TE gap above band 4 of a rectangular photonic crystal of round holes, with plane group pg

Light in the plane of an infinite crystal obeys −∇·(∇H/ε) = (2πν)² H, for the field perpendicular to the plane, where ν is 1 over the vacuum wavelength. The cell is spanned by perpendicular vectors of lengths 1 and 1.25. With centres in fractional coordinates, ε = 1 in discs of radius 0.16 centred at (0.05, 0.55) and (0.95, 0.05); ε = 1 in discs of radius 0.24 centred at (1/2, 1/4) and (1/2, 3/4); and ε = 12 elsewhere. Bound max ν₄(k) and min ν₅(k) over the Brillouin zone.

Bounds, including that on |k|, are rounded outwards (lower ones down, upper ones up). So are the percentages that bound gap/midgap, which come from the printed bounds on ν.

Wave vectors are listed in the reciprocal basis, so exp(2πi G·r) is periodic for integers G = (h, j), and |G|² = h² + 0.64j². The discs fill f = 2×π×0.16²/1.25 ≈ 0.1287 and 2×π×0.24²/1.25 ≈ 0.2895 of the cell. So 1/ε has mean 0.4667 and Fourier coefficients (11/12) × Σ f F S, where F = 2J₁(x)/x at x = 2π|G| × radius, and S is the mean of exp(−2πi G·r) over the centres. These are the first few, with each entry calculated from unrounded values:

G | G² | x | F | S | coefficient
(0, 1) | 0.64 | 0.80, 1.21 | 0.921, 0.829 | 0, 0 | 0
(1, 0) | 1 | 1.01, 1.51 | 0.879, 0.741 | 0.951, −1 | −0.0982
(1, 1) | 1.64 | 1.29, 1.93 | 0.807, 0.601 | 0.095 + 0.294i, 0 | 0.0091 + 0.0280i
(0, 2) | 2.56 | 1.61, 2.41 | 0.710, 0.429 | 0.809 − 0.588i, −1 | −0.0461 − 0.0492i
(1, 2) | 3.56 | 1.90, 2.85 | 0.613, 0.277 | 0.769 − 0.559i, 1 | 0.1292 − 0.0404i
(2, 0) | 4 | 2.01, 3.02 | 0.573, 0.221 | 0.809, 1 | 0.1133
(2, 1) | 4.64 | 2.17, 3.25 | 0.518, 0.149 | 0.182 + 0.559i, 0 | 0.0111 + 0.0341i

Write [g] for a function's matrix in the kept plane waves. Ritz's method, with [1/ε], gives upper bounds. By Cauchy–Schwarz, multiplication by a positive g is at least the operator that is [1/g]⁻¹ on those waves and 0 on the rest. Apply that to g = 1/ε − 1/c, with a constant c > 12. The omitted waves then decouple and see ε = c. So replacing [1/ε] by 1/c + [1/g]⁻¹ gives lower bounds, so long as each omitted wave has |k + G|² ≥ cν².

Symmetry and time reversal leave 1/4 of the zone, a quadrilateral with corners Γ = (0, 0), Y = (0, 1/2), X = (1/2, 0) and S = (1/2, 1/2). There |k| ≤ 0.6404, so c = (least omitted |G| − 0.6404)²/0.54², rounded down, serves up to ν = 0.54. The usual inverse rule, [ε]⁻¹, is the limit c → ∞, which has no such guarantee. Where a coarse search puts the edges:

waves | next G² | c | ν₄ at (0, 3/8) | ν₅ at X | ν₅ by the inverse rule | time
21 | 5.76 | 10.6 | ≤ 0.574, no lower bound | ≤ 0.682, no lower bound | 0.421 | 4 ms
59 | 16 | 38.7 | [0.366, 0.458] | [0.423, 0.568] | 0.434 | 13 ms
199 | 51.56 | 146 | [0.372, 0.399] | [0.436, 0.485] | 0.438 | 94 ms
603 | 153 | 471 | [0.373, 0.386] | [0.439, 0.464] | 0.440 | 1.6 s

With 603 waves, the symmetry points and corners have:

k | vacuum ν² | ν₄ | ν₅
Γ | 0, 16/25 (×2), 1 (×2) | [0.348, 0.362] | [0.487, 0.511]
Y | 4/25 (×2), 29/25 (×4) | [0.370, 0.384] | [0.503, 0.528]
X | 1/4 (×2), 0.89 (×4) | [0.328, 0.342] | [0.439, 0.464]
S | 0.41 (×4), 1.69 (×4) | [0.271, 0.285] | [0.508, 0.533]

The quadratic form is convex in k. So on a triangle, the top Ritz value in the centre's four lowest states is greatest at a corner, and bounds ν₄ from above. Five triangles give ν₄ ≤ 0.437:

corners | its ν there
Γ, Y, (1/4, 1/4) | 0.398, 0.437, 0.390
Γ, X, (1/4, 1/4) | 0.427, 0.401, 0.383
(1/4, 1/4), Y, (1/4, 1/2) | 0.383, 0.423, 0.360
(1/4, 1/4), (1/4, 1/2), S | 0.389, 0.355, 0.309
(1/4, 1/4), X, S | 0.383, 0.397, 0.331

For ν₅, take the lower-bound form, replace it by its tangent in k at the centre, and add a large penalty, of rank four, on its own four lowest states there. The least eigenvalue is then at most ν₅², and concave in k, so it's least at a corner. Five triangles give ν₅ ≥ 0.425:

corners | its ν there
Γ, Y, S | 0.437, 0.482, 0.465
Γ, (1/4, 0), (1/4, 1/4) | 0.474, 0.458, 0.451
(1/4, 0), X, (1/4, 1/4) | 0.456, 0.425, 0.461
(1/4, 1/4), X, (1/2, 1/4) | 0.463, 0.426, 0.458
(1/4, 1/4), (1/2, 1/4), S | 0.456, 0.459, 0.501

Now bisect the worst cell repeatedly, each half keeping its parent's bound if that is better.

triangles | max ν₄ ≤ | min ν₅ ≥ | gap/midgap ≥ | time
2 + 2 | 0.473 | 0.419 | not proved | 2.1 s
5 + 5 | 0.437 | 0.425 | not proved | 7.6 s
20 + 20 | 0.391 | 0.439 | 11.5% | 34 s
80 + 20 | 0.386 | 0.439 | 12.8% | 49 s

So 0.386 < ν < 0.439 has no TE mode. Conversely ν₄ ≥ 0.373 at (0, 3/8) and ν₅ ≤ 0.464 at X, which encloses both edges and limits the ratio to 21.8%. Before rounding, the cutoff's uncertainty in those two levels makes up nearly all of the enclosures' combined width. The Ritz states of ν₄ at Y and ν₅ at X hold 92% and 77% of their electric energy where ε = 12.

With 293 waves and other sizes:

radius | max ν₄ | min ν₅
0.13, 0.21 | [0.348, 0.360] | [0.381, 0.409]
0.15, 0.23 | [0.360, 0.379] | [0.416, 0.449]
0.17, 0.25 | [0.382, 0.411] | [0.460, 0.503]
0.19, 0.27 | [0.416, 0.478] | [0.515, 0.571]

Raising ε anywhere lowers every frequency, so 0.411 < ν < 0.416 stays free of TE modes even if each radius errs independently by up to 0.01.